Exactly solvable pieces for the spin-2 Heisenberg model on the doubled tungsten carbide net, J = (1, 1/2)

Spins 2 sit on the infinite doubled tungsten carbide net (two copies, or layers, joined site by site). Its 3D cell has four sites (A1 to A4), and A3(−1,0,0) is A3 shifted by (−1,0,0) cells. Each cell's 14 bonds form two symmetry classes:
class 1, J₁ = 1: A1–A3, A1–A3(−1,0,0), A1–A3(0,1,0), A1–A3(0,0,1), A1–A3(−1,0,1), A1–A3(0,1,1), A2–A4, A2–A4(−1,0,0), A2–A4(0,1,0), A2–A4(0,0,1), A2–A4(−1,0,1), A2–A4(0,1,1) (in a layer, making separate nets)
class 2, J₂ = 1/2: A1–A2, A3–A4 (rungs, making dimers)
H = Σ J Sᵢ·Sⱼ counts each bond once, with ħ = 1. Bound the ground-state energy per site, e.

Decimal bounds are rounded outwards (lower ones down, upper ones up). Gaps and percentages come from the printed numbers.

Let cₖ be the mean of ⟨S·S⟩ over class k. The classes have 3 and 1/2 bonds per site, so e = 3c₁ + (1/4)c₂. An operator inequality on a small piece, averaged over its symmetry copies, constrains c₁ and c₂ in any state. Minimizing e under such constraints gives a lower bound. A piece's sites are numbered as listed, and a sum of spins shares its letter with its quantum number.

Single bonds allow −6 ≤ c₁, c₂ ≤ 4, so e ≥ −39/2, with the optimum c = (−6, −6).

Stars.
(a) On the six-arm star {A1, A3, A3(−1,0,0), A3(0,1,0), A3(0,0,1), A3(−1,0,1), A3(0,1,1)}, K = S₂+…+S₇ and T = S₁+K give S₁·K = (1/2)T(T+1) − (1/2)K(K+1) − 3, with minimum −26 at (K, T) = (12, 10) (next −24 at (11, 9), then −22 at (10, 8)). Its six bonds of class 1 give 6c₁ ≥ −26, which the last optimum's −36 violates.
(b) On the seven-arm star {A1, A2, A3, A3(−1,0,0), A3(0,1,0), A3(0,0,1), A3(−1,0,1), A3(0,1,1)}, K = S₂+…+S₈ and T = S₁+K give S₁·K = (1/2)T(T+1) − (1/2)K(K+1) − 3, with minimum −30 at (K, T) = (14, 12) (next −28 at (13, 11), then −26 at (12, 10)). Its bonds 1–3, 1–4, 1–5, 1–6, 1–7, 1–8 (class 1) and 1–2 (class 2) give 6c₁ + c₂ ≥ −30, which the last optimum's −42 violates.
By (a) and (b), e = (1/4)(6c₁) + (1/4)(6c₁ + c₂) ≥ −13/2 − 15/2 = −14, now at c = (−13/3, −4).

Complete multipartite pieces.
(c) On the square {A1, A4, A2, A3} (opposite corners first), K = S₁+S₂, L = S₃+S₄ and T = K+L give K·L = (1/2)T(T+1) − (1/2)L(L+1) − (1/2)K(K+1), with minimum −20 at (K, L, T) = (4, 4, 0) (next −19 at (4, 4, 1)). Its bonds 1–4, 2–3 (class 1) and 1–3, 2–4 (class 2) give 2c₁ + 2c₂ ≥ −20, which the last optimum's −50/3 satisfies.
They gain nothing, as c = (−13/3, −4) still satisfies both inequalities kept for these pieces. The other is 6c₁ ≥ −28, from equal weights on the complete bipartite graph of 2 + 3 sites {A1, A1(0,0,1), A3(0,0,1), A3(−1,0,1), A3(0,1,1)}.

Trial states give upper bounds.
Put A2 and A3 down and A1 and A4 up in every cell. Then 12 of 12 and 2 of 2 bonds are antiparallel, so c = (−4, −4) and e ≤ −13.
On each antiparallel bond of class 1, with i up and j down, now apply exp(−2iθ SˣᵢSʸⱼ), and write s = sin θ, u = cos θ. These gates commute, and a partner of spin S shortens a site's mean spin by u^(2S). Summing 2S over a site's partners gives m = 24. With g = uᵐ⁻¹, a gated bond's ⟨S·S⟩ is multiplied by gᵢgⱼ + s(gᵢ + gⱼ), and any other's by u^(2S) for each partner that its ends don't share:
  c₁ = −4u⁴⁶ − 8su²³
  c₂ = −4u⁴⁸
At s = 0.04, c ≈ (−4.1695, −3.8492) and e ≤ −13.4708.

Each row keeps the pieces above it, except in the last column. Gaps run from the exact fractions above to the −13.4708 of the gated state, relative to its magnitude.
pieces added | inequalities kept for these pieces (the strongest for each left side) | e ≥ | gap | e ≥ from these and single bonds
single bonds | 4 | −19.5000 | 45% | −19.5000
stars | 5 | −14.0000 | 3.9% | −14.0000
complete multipartite pieces | 2 | −14.0000 | 3.9% | −15.3334
The last column also rests on:
  for complete multipartite pieces, e = (1/8)(2c₁ + 2c₂) + (11/24)(6c₁) ≥ −5/2 − 77/6 = −46/3
Of the inequalities kept in all rows together, three aren't printed above, as no bound in the table needs them.

So −14.0000 ≤ e ≤ −13.4708. The gated state leaves slack 0.9830 in (a) and 1.1338 in (b). Multiplied by 1/4 and 1/4, that is 46% and 54% of the gap of 0.5292. With e ≤ −13.4708, single bonds and the lettered inequalities force −4.334 ≤ c₁ ≤ −3.990; c₂ ≤ −1.883.

Varying J₂ alone needs no new inequality. The bound is then a broken line:
J₂ | optimal c | e ≥
0 to 1 | (−13/3, −4) | −13 − 2J₂
1 to 2 | (−4, −6) | −12 − 3J₂